Proving the ground-state spin of a seven-site cluster with nine bonds as a hopping varies

The seven sites have one orbital each, and the nine bonds are 1–2–3–4–5, 1–4, 1–6, 1–7, 2–5 and 3–5. The Hamiltonian is H = −Σ tᵢⱼhᵢⱼ + U Σ nᵢ↑nᵢ↓, where hᵢⱼ = Σσ (c†ᵢσ cⱼσ + h.c.) hops along a bond. The hopping tᵢⱼ is 1.5 on 1–2 and 1–4, and 1 on the other bonds, with U = 4.

Let H(λ) be this Hamiltonian with the hopping on 1–2 multiplied by λ. E(S) is the finite model's lowest energy with seven electrons and total spin S. Which spin is lowest at each point of 0.4 ≤ λ ≤ 1?

Lower bounds are rounded down, intervals where the spin is proved are rounded inwards, and those that contain a crossing outwards. Percentages come from the printed intervals.

Values on a grid prove nothing in between, but each E is a minimum of functions linear in λ, and so is concave. It therefore lies above the chord through any two lower bounds, between their points, and below the straight line ⟨H(λ)⟩ of any one trial state, whose slope is that state's hopping energy on the scaled bonds per unit λ. The lower bounds below come from verified Cholesky factorizations (the numbers of multiplets are 784 for S = 1/2 and 392 for S = 3/2; 1.4 s in all), and the lines from the lowest state at each point, rounded upwards.

λ | E(1/2) ≥ | line above E(1/2) | E(3/2) ≥ | line above E(3/2) | other spins ≥
0.4 | −4.0969 | −4.0276 − 0.173λ | −4.0084 | −3.8057 − 0.5065λ | −2.9043
0.6 | −4.1619 | −3.8741 − 0.4794λ | −4.1414 | −3.6429 − 0.8306λ | −3.0938
0.66 | −4.1935 | −3.8138 − 0.5751λ | −4.1944 | −3.5769 − 0.9354λ | −3.1608
0.7 | −4.2178 | −3.7696 − 0.6402λ | −4.2332 | −3.5285 − 1.0066λ | −3.2082
1 | −4.4863 | −3.3296 − 1.1566λ | −4.6156 | −3.0808 − 1.5346λ | −3.6317

The lines above E(3/2) from λ = 0.7 and 1 meet at λ ≈ 0.8479, at a height of −4.3820. The nearest rival chord, under E(1/2), is at −4.3502 there and clears both ends too, so S = 3/2 on that whole interval. Between λ = 0.6 and 0.66, the chord under E(3/2) minus the line −3.8741 − 0.4794λ above E(1/2) goes from 0.02034 to −0.003896, which gives S = 1/2 from 0.6 up to 0.650. The points were chosen one at a time, each near the middle of a long stretch that was still open. Using every interval's chords and the lines from its two ends, they decide this much:

point added | proved | share of the range left open
0.4 and 1 | S = 1/2 on (0.4, 0.505); S = 3/2 on (0.855, 1) | 58%
0.6 | S = 1/2 on (0.4, 0.628); S = 3/2 on (0.822, 1) | 32%
0.7 | S = 1/2 on (0.4, 0.646); S = 3/2 on (0.666, 1) | 3.3%
0.66 | S = 1/2 on (0.4, 0.6566); S = 3/2 on (0.6582, 1) | 0.27%

The doublet and the quartet cross somewhere in 0.6566 ≤ λ ≤ 0.6582. At λ = 0.66 their lines' slopes are −0.5751 and −0.9354, so raising λ favours the quartet.